Weighted Anderson clusters for the spin-(½, 1, 1) Heisenberg diamond chain with bonds between its nodes

Each cell n ∈ ℤ has spins aₙ, bₙ and cₙ of lengths ½, 1 and 1 (ħ = 1), and

H = Σₙ [aₙ·bₙ + aₙ·cₙ + bₙ·aₙ₊₁ + cₙ·aₙ₊₁ + 0.25 bₙ·cₙ + 2 aₙ·aₙ₊₁].

Bound the ground-state energy per cell, e, by sharing each coupling among its copies in a finite cluster, equally and then optimally.

Gaps come from the printed, rounded bounds.

If the translates of K add up to H, then e is at least K's lowest level. All bounds are verified and rounded outwards. On the consecutive sites a₁, b₁, c₁, a₂ (written a₁…a₂), equal shares give

K = a₁·b₁ + a₁·c₁ + b₁·a₂ + c₁·a₂ + (1/4) b₁·c₁ + 2 a₁·a₂.

For total spin 1, with a₁ + b₁ and a₁ + b₁ + c₁ of lengths (½, ½), (3/2, ½), (½, 3/2) or (3/2, 3/2), the matrix is [[−13/18, −13√2/36, √2/9, −√10/9], [−13√2/36, −13/36, 1/9, −√5/9], [√2/9, 1/9, −19/9, −5√5/36], [−√10/9, −√5/9, −5√5/36, −14/9]]. The sectors of K begin at −2 for total spin 0 (2 multiplets), −2.25 for 1 (4), −1.25 for 2 (3) and 2.75 for 3 (1). So e ≥ −2.25.

On a₁…b₂, equal shares give

K = (1/2) (a₁·b₁ + a₂·b₂) + a₁·c₁ + b₁·a₂ + c₁·a₂ + (1/4) b₁·c₁ + 2 a₁·a₂.

The sectors of K begin at −1.950 for total spin 0 (4 multiplets), −2.292 for 1 (9), −2.276 for 2 (8), −1.472 for 3 (4) and 2.75 for 4 (1). So e ≥ −2.292.

The lowest multiplet has ⟨a₁·b₁⟩ = 0.47 and ⟨a₂·b₂⟩ = −0.43. To first order, moving part of a positive coupling to a copy with a higher mean raises the level. Optimizing and rounding gives

K = 0.75 a₁·b₁ + 0.25 a₂·b₂ + a₁·c₁ + b₁·a₂ + c₁·a₂ + 0.25 b₁·c₁ + 2 a₁·a₂.

The sectors of K begin at −1.993 for total spin 0, −2.098 for 1, −2.191 for 2, −1.315 for 3 and 2.75 for 4. So e ≥ −2.191.

Matrix-product states of bond dimension χ give e ≤ −1.752 (χ = 2), −1.853 (χ = 4), −1.8584 (χ = 8) and −1.8585 (χ = 16 to 48). For 9 of the 16 clusters tried, picked by their results, the table has the lower bound with equal shares, that level's total spin, and the bound with optimized shares. A gap is the distance to −1.8585 as a fraction of |e| ≈ 1.8585.

cluster | spins | states | equal shares | total spin | gap | optimized | gap | time
a₁…a₂ | 4 | 36 | −2.25 | 1 | 21% | −2.25 | 21% | 0.01 s
a₁…b₂ | 5 | 108 | −2.292 | 1 | 23% | −2.191 | 18% | 0.01 s
a₁…c₂ | 6 | 324 | −2 | 0 | 7.6% | −2 | 7.6% | 0.01 s
a₁…a₃ | 7 | 648 | −2.066 | 5/2 | 11% | −1.878 | 1.0% | 0.06 s
b₁…b₃ | 7 | 972 | −2.351 | 0 | 26% | −2.00001 | 7.6% | 0.2 s
c₁…c₃ | 7 | 972 | −2.351 | 0 | 26% | −2.00001 | 7.6% | 0.2 s
a₁…b₃ | 8 | 1944 | −2.042 | 7/2 | 9.9% | −1.878 | 1.0% | 0.4 s
a₁…c₃ | 9 | 5832 | −1.961 | 7/2 | 5.5% | −1.875 | 0.89% | 3 s
a₁…a₄ | 10 | 11664 | −1.997 | 4 | 7.5% | −1.8642 | 0.31% | 6 s

So −1.8642 ≤ e ≤ −1.8585. The lower bound comes from the row a₁…a₄, by a separate certificate that is not printed. Optimized, a₁…a₃ already beats the −1.961 of nine spins with equal shares. The cluster b₁…b₃, which cuts a₁·b₁, a₁·c₁, a₁·a₂ on the left and a₃·c₃, b₃·a₄, b₃·c₃, a₃·a₄ on the right, leaves an optimized gap of 0.14151, which is 7.3 times the 0.0195 of a₁…a₃, which cuts b₀·a₁, c₀·a₁, a₀·a₁ on the left and a₃·b₃, a₃·c₃, a₃·a₄ on the right. On a₁…a₃ optimizing gains 0.188. With the rest kept equal, reweighting aₙ·bₙ, aₙ·cₙ, bₙ·aₙ₊₁ and cₙ·aₙ₊₁ alone recovers over 99.9% of the unrounded gain; bₙ·cₙ alone, under 0.1%; aₙ·aₙ₊₁ alone, under 0.1%.

On a₁…a₄, the rounded shares below, listed from left to right, prove e ≥ −1.877. This cluster's −1.8642 in the table above uses the shares before rounding. At the optimum, some state of the lowest level gives all copies of a term one mean. The means are uncertified.

term | copies' means at equal shares | new shares | common mean at the optimum | trial state
aₙ·bₙ | −0.74, −0.61, −0.57 | 0.08, 0.52, 0.4 | −0.594 | −0.599
aₙ·cₙ | −0.74, −0.61, −0.57 | 0.08, 0.52, 0.4 | −0.594 | −0.599
bₙ·aₙ₊₁ | −0.57, −0.61, −0.74 | 0.39, 0.53, 0.08 | −0.594 | −0.599
cₙ·aₙ₊₁ | −0.57, −0.61, −0.74 | 0.39, 0.53, 0.08 | −0.594 | −0.599
bₙ·cₙ | 1.00, 1.00, 1.00 | 0.07, 0.18, 0 | 1.000 | 1.000
aₙ·aₙ₊₁ | 0.16, 0.15, 0.16 | 0.41, 1.18, 0.41 | 0.130 | 0.143

With coupling J on aₙ·aₙ₊₁, the cluster a₁…b₂ has these rounded best shares. The upper bounds use χ ≤ 16.

J | equal-share bound | shares of aₙ·bₙ | e ≥ | e ≤
0.5 | −2.496 | 0.5, 0.5 | −2.496 | −2.123
1 | −2.391 | 0.55, 0.45 | −2.388 | −2.026
3 | −2.891 | 1, 0 | −2.75 | −1.831
4 | −3.591 | 1, 0 | −3.5 | −2.268